Bounding an observable with 2-RDM conditions: the valence electrons of germylene

Germylene (GeH₂, SMILES [GeH2]). Bond lengths in Å: Ge–H2, Ge–H3 1.61. We keep 6 electrons in 7 localized RHF/def2-SVP orbitals, and freeze the other 28. Filled in the mean field: 1 = σ(Ge–H2), 2 = σ(Ge–H3), 3 = sp(Ge). Empty: 4 = p(Ge), 5 = σ*(Ge–H2), 6 = σ*(Ge–H3), 7 = outer d(Ge). Outer orbitals lie beyond the valence shells.

H = Σ h_pq E_pq + ½ Σ (pq|rs)(E_pq E_rs − δ_qr E_ps), where E_pq = a_p†a_q + b_p†b_q, and a and b annihilate up and down electrons. Our bounds are for this finite model, defined by these rounded integrals, with h_pq = h_qp, (pq|rs) = (qp|rs) = (rs|pq) and all others zero. Repulsion integrals under 15 were replaced by their mean field. All energies are in millihartree.
h11 = −2158, h22 = −2158, h33 = −1984, h44 = −1771, h55 = −1616, h66 = −1616, h77 = −1374, h12 = −74, h13 = −128, h15 = −55, h16 = −47, h17 = 4, h23 = −128, h25 = −47, h26 = −55, h27 = 4, h35 = −118, h36 = −118, h37 = 36, h56 = 8, h57 = −25, h67 = −25
(11|11) = 546, (11|22) = 277, (11|33) = 276, (11|44) = 297, (11|55) = 458, (11|66) = 283, (11|77) = 356, (22|22) = 546, (22|33) = 276, (22|44) = 297, (22|55) = 283, (22|66) = 458, (22|77) = 356, (33|33) = 435, (33|44) = 352, (33|55) = 314, (33|66) = 314, (33|77) = 340, (44|44) = 362, (44|55) = 308, (44|66) = 308, (44|77) = 310, (55|55) = 431, (55|66) = 293, (55|77) = 343, (66|66) = 431, (66|77) = 343, (77|77) = 369
(14|14) = 16, (15|15) = 114, (17|17) = 45, (24|24) = 16, (26|26) = 114, (27|27) = 45, (34|34) = 66, (35|35) = 41, (36|36) = 41, (37|37) = 38, (45|45) = 19, (46|46) = 19, (56|56) = 15, (57|57) = 23, (67|67) = 23
(11|13) = 24, (11|15) = −94, (11|17) = −30, (11|25) = 23, (11|26) = 31, (11|27) = 37, (11|35) = 59, (11|37) = −21, (11|56) = 22, (11|67) = 37, (22|15) = 31, (22|16) = 23, (22|17) = 37, (22|23) = 24, (22|26) = −94, (22|27) = −30, (22|36) = 59, (22|37) = −21, (22|56) = 22, (22|57) = 37, (33|15) = 53, (33|17) = −24, (33|26) = 53, (33|27) = −24, (33|37) = 48, (33|56) = −15, (33|57) = −23, (33|67) = −23, (44|15) = 40, (44|26) = 40, (55|15) = −65, (55|17) = −23, (55|25) = 15, (55|26) = 36, (55|35) = 35, (55|67) = 17, (66|15) = 36, (66|16) = 15, (66|26) = −65, (66|27) = −23, (66|36) = 35, (66|57) = 17
(13|35) = 20, (14|45) = 15, (17|36) = 19, (23|36) = 20, (24|46) = 15, (27|35) = 19, (34|45) = 15, (34|46) = 15, (35|37) = −16, (35|67) = 20, (36|37) = −16, (36|57) = 20

We want two-sided bounds on A = S1·S3, the spin correlation of σ(Ge–H2) and sp(Ge), in the lowest singlet. Which conditions matter for it? The variational 2-RDM (two-electron reduced density matrix) lower bound, or bootstrap, is a semidefinite program. Its unknowns are the one- and two-body moments (expectation values), and it minimizes ⟨H⟩ under conditions that the true state meets. The moments that it finds, the minimizer, need not be those of any state. They can be taken real, and averaged over spin rotations and the changes of orbitals' signs that leave H unchanged. We start with the sum rules ⟨N⟩ = 6, ⟨E_pq N⟩ = 6⟨E_pq⟩ and ⟨S²⟩ = 0, and with ⟨O†O⟩ ≥ 0 for every O that removes two electrons (the P condition), adds two (Q) or moves one (G). To bound A, we minimize ⟨A⟩ or ⟨−A⟩ instead, with the ceiling ⟨H⟩ ≤ −7802.02, which is just above the energy of CI with at most two singly occupied orbitals. We build several such CI states with the help of the exact eigenvector, and pick one with a small error. At each step we try further conditions, going on to larger ones, up to a limit, if none gains much. We shortlist them by their results, and from that list keep the cheapest that narrows the range at least nine tenths as much as the best. Tables also give the gain in the energy bound.

For orbital 1, say, α1 = a1†a1, β1 = b1†b1, α1′ = 1 − α1, n1 = E11, m1 = 2 − n1, S1 is its spin, and z1, s1 and d1 project on zero, single and double occupation. A configuration lists the number of electrons in each orbital. We compare with a trial state, here the lowest singlet eigenvector, at −7804.055. Its main configurations, with their weights rounded down, are 2220000 92.7%, 2202000 3.0%, 0220200 1.1%, 2020020 1.1%, 2112000 0.39%, 1212000 0.39%. Numbers are computed in floating point unless they are called proved. Proved bounds are rounded outwards. Unproved energies and gains can be off by 1 in their last digit, as we round them so that they add up. Working uses the printed numbers, an expectation value given without working uses the unrounded moments, and a 0 may be a small number rounded.

The trial state has ⟨A⟩ = −0.0035. Adding λA to H, made Hermitian, would change its energy by λ⟨A⟩ − ½χλ² to second order, with χ = 0.0143 per hartree. So actual states with a small extra energy g can shift ⟨A⟩ by about √(2χg). P, Q and G bound the energy by −7814.852, which is g = 12.832 below the ceiling, and that suggests a range of ±0.0192. Diagonalizing H + λA for all λ shows that actual singlet states within that g shift it by −0.0472 and +0.0076 at most.

Step 1. The range is −0.0599 to 0.0183, a width of 0.0782. We always look at the end that is further from the trial state's value. Here that is the lower end, the minimizer of ⟨A⟩. We show a few of the moments, rounded, in units of 10⁻³. We mostly pick ones that differ a lot from the trial state's, or that A or a test below depends on.
moment | meaning | trial state | minimizer
d6 | σ*(Ge–H3) doubly occupied | 14 | 19
m3 | holes in sp(Ge) | 82 | 206
n4 | electrons in p(Ge) | 84 | 284
m2n4 | holes in σ(Ge–H3) times electrons in p(Ge) | 15 | 50
S1·S3 | spin correlation of σ(Ge–H2) and sp(Ge) | −4 | −60
E31 | an electron from σ(Ge–H2) to sp(Ge) | 25 | 110
E41E43 | electrons from σ(Ge–H2) to p(Ge) and from sp(Ge) to p(Ge) | 86 | 299
Against the trial state, the minimizer changes the terms of H that move no electrons by +61.89. Among the others, it saves most on moving an electron from σ(Ge–H2) to sp(Ge) (−18.70).
With K = n4 + n5 + n6 + n7 electrons excited, ⟨K(K − 1)⟩/⟨K⟩ would be 1 for double excitations alone. It is 1.08 in the trial state and 1.51 in the minimizer, whose excitations come in larger bunches.

In the first two steps we search separately for broken equations ⟨[H, E_pq]⟩ = 0, and may reserve a numbered test for one of them, even if other kinds of test promise more. To find the other numbered tests, we scan thousands of simple inequalities at the minimizer, and pick a few that it breaks, favouring short ones with a large estimated gain. For contrast, we sometimes add one that it meets.

(1) An eigenstate's energy doesn't change to first order when sp(Ge) is rotated into σ(Ge–H2), so ⟨[H, E13]⟩ = 0. We write out the commutator's largest terms, with the moments as plain numbers, and add the others last.
⟨[H, E13]⟩ = ⟨104 m3 − 50 E41E43 − 104 m1 + 159 m3E31 − 55 E31n4 − 270 E31m1 − 61 E31 + …⟩ = 104(0.2058) − 50(0.2992) − 104(0.1258) + 159(0.0783) − 55(0.2172) − 270(0.0289) − 61(0.1096) + 9.53 ≈ −11.09, which is impossible.

(2) An odd number of electrons in σ(Ge–H3), p(Ge) and σ*(Ge–H3) leaves a net spin. With Y = m2 − n4 − n6 + 1 and T = S2 + S4 + S6, Y + 2Tz is odd, so its square is at least 1, and averaging over rotations gives 3Y² + 4T² ≥ 3.
⟨Y²⟩ = ⟨1 + 3 m2 − n4 − n6 + 2 z2 + 2 d4 + 2 d6 − 2 m2n4 − 2 m2n6 + 2 n4n6⟩ = 1000 + 3(51) − 284 − 40 + 2(20) + 2(137) + 2(19) − 2(50) − 2(73) + 2(4) = 943
⟨T²⟩ = ⟨¾ s2 + ¾ s4 + ¾ s6 + 2 S2·S4 + 2 S2·S6 + 2 S4·S6⟩ = ¾(10) + ¾(11) + ¾(2) + 2(−2) + 2(0) + 2(−1) = 11.25
⟨3Y² + 4T² − 3⟩ = 3(943) + 4(11.25) − 3000 = −126, which is impossible. The trial state gives 23.7.

(3) W = S4·S6 − 3 S1·S6 vanishes unless σ*(Ge–H3) has an unpaired electron. If only orbital 4 has one too, W ≥ −¾, and if only 1 has, W ≥ −¾. If both have, W is −½ in the quartet and ½ ± ½√13 in the doublets. So, rounding down, W ≥ −(11/8) s6.
⟨(11/8) s6 + S4·S6 − 3 S1·S6⟩ = (11/8)(2) + (−1) − 3(3) = −7.25, which is impossible. The trial state gives 2.2.

Erdahl's T1 condition is ⟨O†O + OO†⟩ ≥ 0 for any sum O of products of three annihilators. The three-body terms cancel. T2 is like T1, but for products of a creator followed by two annihilators. T2′ extends T2 by letting each of its two squares add its own single annihilators, on any of the same orbitals, to O. Braces limit O to some orbitals. Three sets in braces give the orbitals for each of O's three factors. Doublet or quartet limits O to that spin. We can ask that a few orbitals have a positive reduced density matrix, with only the electron numbers and spins that the other orbitals can complete. Its higher moments are new unknowns, shared with any other condition on those orbitals. The Brillouin conditions are ⟨[H, E_pq]⟩ = 0, which holds in any eigenstate.
A condition's cost is its number of Lagrange multipliers: one for an equation or inequality, and r(r + 1)/2 for each spin block with r rows, which makes 3724 for P, Q and G.
To search for good orbitals for a type of condition, we estimate the gains of many choices for the end that we look at, solve with up to three of the most promising, and list the best for that end. Other candidates may just take the orbitals of a numbered test. In all we solve with 15 conditions, and list 10.
condition | cost | energy gain | least ⟨A⟩ | greatest ⟨A⟩ | width
(1) alone | 1 | 0.000 | −0.0574 | 0.0183 | 0.0757
(2) alone | 1 | 0.000 | −0.0583 | 0.0183 | 0.0766
Brillouin conditions | 21 | 0.000 | −0.0569 | 0.0180 | 0.0749
density matrix of {1,4,6} | 105 | 0.033 | −0.0591 | 0.0178 | 0.0769
density matrix of {2,4,6} | 105 | 0.374 | −0.0573 | 0.0172 | 0.0745
quartet T2 on {1,3,5}†{1,3,5}{2,3,5} | 171 | 0.501 | −0.0565 | 0.0175 | 0.0740
(3) for every choice of orbitals | 210 | 0.016 | −0.0596 | 0.0150 | 0.0746
quartet T1 | 630 | 0.957 | −0.0531 | 0.0166 | 0.0697
T1 on {1,3,4,5,7} | 875 | 1.424 | −0.0517 | 0.0117 | 0.0634
T2′ on {1,2,5,6}†{1,2}{5,6} | 956 | 0.268 | −0.0572 | 0.0176 | 0.0748
The Brillouin conditions close 0% of the energy gap, and 4% of the range. We keep T1 on {1,3,4,5,7}.

Step 2. We look at the lower end, the minimizer of ⟨A⟩. The unit is now 10⁻⁴.
moment | meaning | trial state | minimizer
n4 | electrons in p(Ge) | 836 | 2681
m2n6 | holes in σ(Ge–H3) times electrons in σ*(Ge–H3) | 504 | 727
S1·S3 | spin correlation of σ(Ge–H2) and sp(Ge) | −35 | −517
E31 | an electron from σ(Ge–H2) to sp(Ge) | 249 | 1083
E32² | a pair from σ(Ge–H3) to sp(Ge) | 184 | 339
⟨K(K − 1)⟩/⟨K⟩ is 1.50, against 1.08 in the trial state.

(4) This tests the amplitude for moving a pair from sp(Ge) to p(Ge) with the T1 operators u = a2b2a6, v = a3b3a6 and w = a4b4a6, writing (u,v) for ⟨u†v + vu†⟩.
(u,u) = ⟨α2β2α6 + α2′β2′α6′⟩ = ⟨½ n6 + z2 − ½ m2n6⟩ = ½(403) + 197 − ½(727) = 35
(v,v) = ⟨α3β3α6 + α3′β3′α6′⟩ = ⟨½ n6 + z3 − ½ m3n6⟩ = ½(403) + 600 − ½(410) = 596.5
(w,w) = ⟨α4β4α6 + α4′β4′α6′⟩ = ⟨1 − n4 − ½ n6 + d4 + ½ n4n6⟩ = 10000 − 2681 − ½(403) + 1300 + ½(226) = 8530.5
(u,v) = ⟨a3†b3†b2a2⟩ = ⟨½ E32²⟩ = ½(339) = 169.5
(u,w) = ⟨a4†b4†b2a2⟩ = ⟨½ E42²⟩ = ½(−853) = −426.5
(v,w) = ⟨a4†b4†b3a3⟩ = ⟨½ E43²⟩ = ½(−4261) = −2130.5
For O = 9u − 6v − w, (O,O) = 81(35) + 36(596.5) + 8530.5 − 108(169.5) − 18(−426.5) + 12(−2130.5) = −3355.5, which is impossible. The trial state gives 2867.

(5) Let T = S4 + S5 + S6, the spin of p(Ge), σ*(Ge–H2) and σ*(Ge–H3), and X = s4 − s5 − s6. If just 4 is singly occupied, X = 1 and a spin is left over, so T² ≥ ¾. Otherwise X ≤ 0. So T² ≥ ¾X.
⟨T² − ¾X⟩ = ⟨(3/2) s5 + (3/2) s6 + 2 S4·S5 + 2 S4·S6 + 2 S5·S6⟩ = (3/2)(39) + (3/2)(23) + 2(−22) + 2(−15) + 2(−2) = 15, so it holds. The trial state gives 47.

A triangle inequality says that the probabilities of an occupation pattern on three spin orbitals and of its opposite have a nonnegative sum. The stability condition is ⟨[O†, [H, O]]⟩ ≥ 0 for every combination O of the E_pq, which keeps N and S and so can't lower the energy.
We solve with 13 conditions, and list 8.
condition | cost | energy gain | least ⟨A⟩ | greatest ⟨A⟩ | width
(4) alone | 1 | 0.093 | −0.0512 | 0.0117 | 0.0629
Brillouin conditions | 21 | 0.016 | −0.0478 | 0.0116 | 0.0594
quartet T2 on {2,3,6,7}†{1,3,6}{2,3,6} | 300 | 0.626 | −0.0504 | 0.0112 | 0.0616
density matrices of {1,2,5}, {2,3,6}, {2,6,7} and {4,6,7} | 420 | 1.700 | −0.0464 | 0.0104 | 0.0568
T2′ on {2,3,6} | 606 | 0.737 | −0.0499 | 0.0114 | 0.0613
all triangle inequalities | 728 | 0.000 | −0.0517 | 0.0116 | 0.0633
density matrix of {2,3,6,7} | 902 | 3.047 | −0.0415 | 0.0088 | 0.0503
stability condition | 1225 | 0.000 | −0.0517 | 0.0117 | 0.0634
We keep the density matrix of {2,3,6,7}.

Step 3. We look at the lower end, the minimizer of ⟨A⟩.
moment | meaning | trial state | minimizer
n4 | electrons in p(Ge) | 836 | 2309
m1n4 | holes in σ(Ge–H2) times electrons in p(Ge) | 145 | 1407
m2n4 | holes in σ(Ge–H3) times electrons in p(Ge) | 145 | 325
S1·S3 | spin correlation of σ(Ge–H2) and sp(Ge) | −35 | −415
E31 | an electron from σ(Ge–H2) to sp(Ge) | 249 | 940
⟨K(K − 1)⟩/⟨K⟩ is 1.35, against 1.08 in the trial state.

(6) This tests the amplitude for moving two electrons from σ(Ge–H2) and σ*(Ge–H2) to σ(Ge–H3) and σ*(Ge–H3) with the T1 operators u = a1a4a5 and v = a2a4a6.
(u,u) = ⟨α1α4α5 + α1′α4′α5′⟩ = ⟨½ m1 − ¼ m1n4 − ¼ m1n5 + ¼ n4n5 + ⅓ S1·S4 + ⅓ S1·S5 + ⅓ S4·S5⟩ = ½(991) − ¼(1407) − ¼(627) + ¼(110) + ⅓(−19) + ⅓(3) + ⅓(−18) ≈ 3.2
(v,v) = ⟨α2α4α6 + α2′α4′α6′⟩ = ⟨½ m2 − ¼ m2n4 − ¼ m2n6 + ¼ n4n6 + ⅓ S2·S4 + ⅓ S2·S6 + ⅓ S4·S6⟩ = ½(453) − ¼(325) − ¼(642) + ¼(94) + ⅓(−10) + ⅓(−1) + ⅓(−20) ≈ −2.1, which is already impossible
(u,v) = ⟨a2†a6†a5a1⟩ = ⟨⅙ E21E65 − ⅙ E61E25⟩ = ⅙(−20) − ⅙(28) = −8
For O = u + v, (O,O) = 3.2 + (−2.1) + 2(−8) = −14.9, which is impossible. The trial state gives 15.8.

We solve with 19 conditions, and list 10. From a long list like this one we also drop some at random, but never the best of all for that end.
condition | cost | energy gain | least ⟨A⟩ | greatest ⟨A⟩ | width
(6) with any coefficients | 3 | 0.000 | −0.0414 | 0.0088 | 0.0502
Brillouin conditions | 21 | 0.040 | −0.0386 | 0.0086 | 0.0472
T1 on {4}{1,2}{5,6} | 46 | 0.008 | −0.0413 | 0.0088 | 0.0501
T1 on {1,2,3,6,7} | 875 | 0.299 | −0.0401 | 0.0083 | 0.0484
density matrix of {1,2,3,5} | 902 | 1.329 | −0.0362 | 0.0039 | 0.0401
T2′ on {1,3,5,7}†{1,5}{1,2,3,5} | 1921 | 0.472 | −0.0398 | 0.0054 | 0.0452
doublet T1 on {2,6,7}{1,2,3,5,6}{1,3,5,6,7} | 1953 | 1.377 | −0.0361 | 0.0074 | 0.0435
T1 on {2,6,7}{1,2,3,5,6}{1,3,5,6,7} | 2143 | 1.415 | −0.0359 | 0.0070 | 0.0429
T1 on {1,2,3,5,6,7} | 2695 | 1.724 | −0.0345 | 0.0065 | 0.0410
doublet T1 | 6328 | 2.662 | −0.0308 | 0.0053 | 0.0361
We keep doublet T1.

Step 4. We look at the lower end, the minimizer of ⟨A⟩.
moment | meaning | trial state | minimizer
m3 | holes in sp(Ge) | 817 | 1513
n4 | electrons in p(Ge) | 836 | 1990
S1·S3 | spin correlation of σ(Ge–H2) and sp(Ge) | −35 | −308
E31 | an electron from σ(Ge–H2) to sp(Ge) | 249 | 810
E43² | a pair from sp(Ge) to p(Ge) | −3461 | −4098
⟨K(K − 1)⟩/⟨K⟩ is 1.29, against 1.08 in the trial state.

We solve with 14 conditions, and list 8.
condition | cost | energy gain | least ⟨A⟩ | greatest ⟨A⟩ | width
Brillouin conditions | 21 | 0.011 | −0.0277 | 0.0051 | 0.0328
T2 on {1,5,6,7}†{1,5}{1,3,5,6,7} | 2486 | 0.135 | −0.0304 | 0.0052 | 0.0356
T2′ on {1,3,5,7}†{1,3,7}{1,3,5,7} | 2646 | 0.214 | −0.0302 | 0.0039 | 0.0341
T1 on {1,2,3,5,6,7} | 2695 | 0.015 | −0.0307 | 0.0050 | 0.0357
T2′ on {1,2,3,5} | 2928 | 0.170 | −0.0301 | 0.0028 | 0.0329
quartet T2 on {1,2,3,5,6,7} | 4095 | 1.153 | −0.0262 | 0.0037 | 0.0299
all of T1 | 6958 | 0.015 | −0.0307 | 0.0049 | 0.0356
T2 on {1,3,5,6,7}†{1,3,5,6}{1,5,6,7} | 7945 | 0.335 | −0.0295 | 0.0042 | 0.0337
We keep quartet T2 on {1,2,3,5,6,7}.

Step 5. We look at the lower end, the minimizer of ⟨A⟩.
moment | meaning | trial state | minimizer
m3 | holes in sp(Ge) | 817 | 1387
n4 | electrons in p(Ge) | 836 | 1755
S1·S3 | spin correlation of σ(Ge–H2) and sp(Ge) | −35 | −262
E31 | an electron from σ(Ge–H2) to sp(Ge) | 249 | 735
E43² | a pair from sp(Ge) to p(Ge) | −3461 | −4027

We solve with 13 conditions, and list 8.
condition | cost | energy gain | least ⟨A⟩ | greatest ⟨A⟩ | width
Brillouin conditions | 21 | 0.002 | −0.0234 | 0.0036 | 0.0270
T2 on {1,2,3} | 423 | 0.000 | −0.0262 | 0.0035 | 0.0297
T2′ on {1,2,3} | 606 | 0.000 | −0.0262 | 0.0028 | 0.0290
all triangle inequalities | 728 | 0.000 | −0.0262 | 0.0037 | 0.0299
density matrix of {1,2,3,5} | 902 | 0.234 | −0.0254 | 0.0020 | 0.0274
all of T1 | 6958 | 0.004 | −0.0262 | 0.0036 | 0.0298
quartet T2 | 10878 | 0.095 | −0.0262 | 0.0035 | 0.0297
T2 on {1,2,3,5,6,7}†{1,2,5,6}{2,5,6,7} | 11421 | 0.001 | −0.0262 | 0.0036 | 0.0298
We keep the Brillouin conditions.

Step 6. We look at the lower end, the minimizer of ⟨A⟩.
moment | meaning | trial state | minimizer
m3 | holes in sp(Ge) | 817 | 1451
n4 | electrons in p(Ge) | 836 | 1741
S1·S3 | spin correlation of σ(Ge–H2) and sp(Ge) | −35 | −234
E31 | an electron from σ(Ge–H2) to sp(Ge) | 249 | 690
E43² | a pair from sp(Ge) to p(Ge) | −3461 | −4200

We solve with 13 conditions, and list 7.
condition | cost | energy gain | least ⟨A⟩ | greatest ⟨A⟩ | width
T1 on {1,2,3,4,5} | 875 | 0.000 | −0.0234 | 0.0036 | 0.0270
density matrices of {1,2,3,5} and {1,2,3,6} | 1804 | 0.351 | −0.0219 | 0.0017 | 0.0236
T2 on {1,2,3,5,7}†{1,5}{1,2,3,5} | 2155 | 0.004 | −0.0234 | 0.0028 | 0.0262
T2 on {1,2,3,4} | 2380 | 0.000 | −0.0234 | 0.0030 | 0.0264
quartet T2 on {2,3,4,5,6,7} | 4095 | 0.000 | −0.0234 | 0.0035 | 0.0269
all of T1 | 6958 | 0.005 | −0.0234 | 0.0034 | 0.0268
T2 on {1,2,3,5,6,7}†{1,2,3,5}{1,5,6,7} | 17277 | 0.127 | −0.0229 | 0.0025 | 0.0254
We keep the density matrices of {1,2,3,5} and {1,2,3,6}.

For comparison, we add whole conditions to P, Q and G in place of ours.
condition | cost | energy gap | width | width with the Brillouin conditions too
all of T1 | 6958 | 4.284 | 0.0392 | 0.0357
all of T2′ | 74781 | 0.185 | 0.0184 | 0.0165

For the conditions that we kept, the Lagrange multipliers write A and −A as constants plus terms with nonnegative expectation values (sum-of-squares certificates, too long to print). Rounding them and the trial state, checking in exact arithmetic and rounding the result outwards proves −0.0220 ≤ ⟨A⟩ ≤ 0.0018.